A strict-correlation bound on the ground state of four electrons hopping on 10 sites of a square lattice

A finite lattice model has four spin-polarized electrons, at most one per site. The sites are A (0,0), B (1,0), C (2,0), D (0,1), E (1,1), F (2,1), G (3,1), H (1,2), J (2,2), K (1,3):

  A B C
  D E F G
    H J
    K

The screened pair energy 100 exp(−r/2)/r is rounded to w = 61, 35, 18, 15, 9, 7, 7 at squared distances r² = 1, 2, 4, 5, 8, 9, 10. A trap 12r² around E gives the rounded site energies v = A 24, B 12, C 24, D 12, E 0, F 12, G 48, H 12, J 24, K 48. With n_i counting the particles on site i, the Hamiltonian is Ĥ = T + Σ v_i n_i + W, where W is the total repulsion and T hops with amplitude −t = −5 along the bonds AB, AD, BC, BE, CF, DE, EF, EH, FG, FJ, HJ, HK. E₀ is its lowest eigenvalue.

Bounds are rounded outwards (lower ones down, upper ones up). Gaps come from the printed numbers.

The pair energies are
   B  C  D  E  F  G  H  J  K
A 61 18 61 35 15  7 15  9  7
B    61 35 61 35 15 18 15  7
C       15 35 61 35 15 18  7
D          61 18  7 35 15 15
E             61 18 61 35 18
F                61 35 61 15
G                   15 35  9
H                      61 61
J                         35

Upper bounds. Without hopping, the best configuration (list of occupied sites) is BDGK, with repulsion 35 + 15 + 7 + 7 + 15 + 9 = 88 and site energy 120, so E₀ ≤ 208. A trial vector from diagonalizing 210 states gives E₀ ≤ 194.00, with ⟨n⟩ = A 0.10, B 0.80, C 0.17, D 0.91, E 0.03, F 0.31, G 0.63, H 0.35, J 0.08, K 0.62. Gaps are relative to the 14.00 that hopping gains.

Lower bounds. For any potential u, Ĥ = (T + Σ (v_i + u_i) n_i) + (W − Σ u_i n_i). The first part describes free fermions, and is at least the sum of its lowest filled levels, which are rounded down here. The second is classical, and is at least its minimum over the 210 configurations.
1. Take u = 0. The filled levels sum to −6.39 + 8.45 + 9.50 + 11.68 = 23.24. The classical minimum is 83, at ACGK. So E₀ ≥ 106.24 (gap 627%).
2. Take u = −v, which leaves bare hopping. The filled levels sum to −13.89 − 7.85 − 6.25 − 2.61 = −30.60. The classical minimum is 88 + 120 = 208, at BDGK. So E₀ ≥ 177.40 (gap 119%).
3. Take the mean field of the trial occupations, Σ_{j≠i} w_ij ⟨n_j⟩, rounded and shifted: u = (72, 26, 61, 15, 123, 67, 2, 59, 59, 0). The filled levels sum to 26.34 + 36.79 + 46.91 + 49.11 = 159.15. The classical minimum is 150 − 315 = −165, at ACEJ. So E₀ ≥ −5.85 (gap 1428%).
4. Maximize over u, which is Kohn–Sham theory with the strictly correlated functional, and round: u = (25, 36, 27, 36, 56, 41, 1, 40, 30, 0). The filled levels sum to 37.49 + 42.45 + 44.13 + 46.46 = 170.53. The classical minimum is 150 − 138 = 12, at ACEJ (tied with ACEK, ACGH, ACJK, AEGK, BDFK, BDGH and CDJK). So E₀ ≥ 182.53 (gap 82%).

Before u is rounded, mixtures of the free ground states and of the classical minima share one density, A 0.36, B 0.61, C 0.35, D 0.64, E 0.17, F 0.40, G 0.43, H 0.39, J 0.15, K 0.50 (uncertified). The determinant of the filled levels is itself a trial state, with energy at most 208.1. The gap of 11.47 has two sources: the trial vector lies 5.75 above step 4's sum of levels and 5.72 above its classical minimum. Eight of the vector's likeliest configurations are
configuration | repulsion W | Σu | W − Σu above its minimum | probability
BDGK | 35 + 15 + 7 + 7 + 15 + 9 = 88 | 73 | 3 | 0.251
BDFK | 35 + 35 + 7 + 18 + 15 + 15 = 125 | 113 | 0 | 0.205
BDGH | 35 + 15 + 18 + 7 + 35 + 15 = 125 | 113 | 0 | 0.202
BDFH | 35 + 35 + 18 + 18 + 35 + 35 = 176 | 153 | 11 | 0.044
CDGH | 15 + 35 + 15 + 7 + 35 + 15 = 122 | 104 | 6 | 0.041
CDGK | 15 + 35 + 7 + 7 + 15 + 9 = 88 | 64 | 12 | 0.036
BDJK | 35 + 15 + 7 + 15 + 15 + 35 = 122 | 102 | 8 | 0.023
CDFK | 15 + 61 + 7 + 18 + 15 + 15 = 131 | 104 | 15 | 0.020

Changing the hopping, with u optimized anew and each gap relative to that hopping's gain:
t | E₀ ≥, with u = 0 | E₀ ≥, best u | E₀ ≤ | gap
1 | 118.3 | 204.87 | 206.70 | 141%
3 | 113.7 | 194.01 | 201.42 | 113%
5 | 106.2 | 182.53 | 194.00 | 82%
10 | 82.4 | 153.12 | 170.31 | 46%
30 | −30.1 | 33.98 | 57.21 | 15%
100 | −452.0 | −390.47 | −364.68 | 4.5%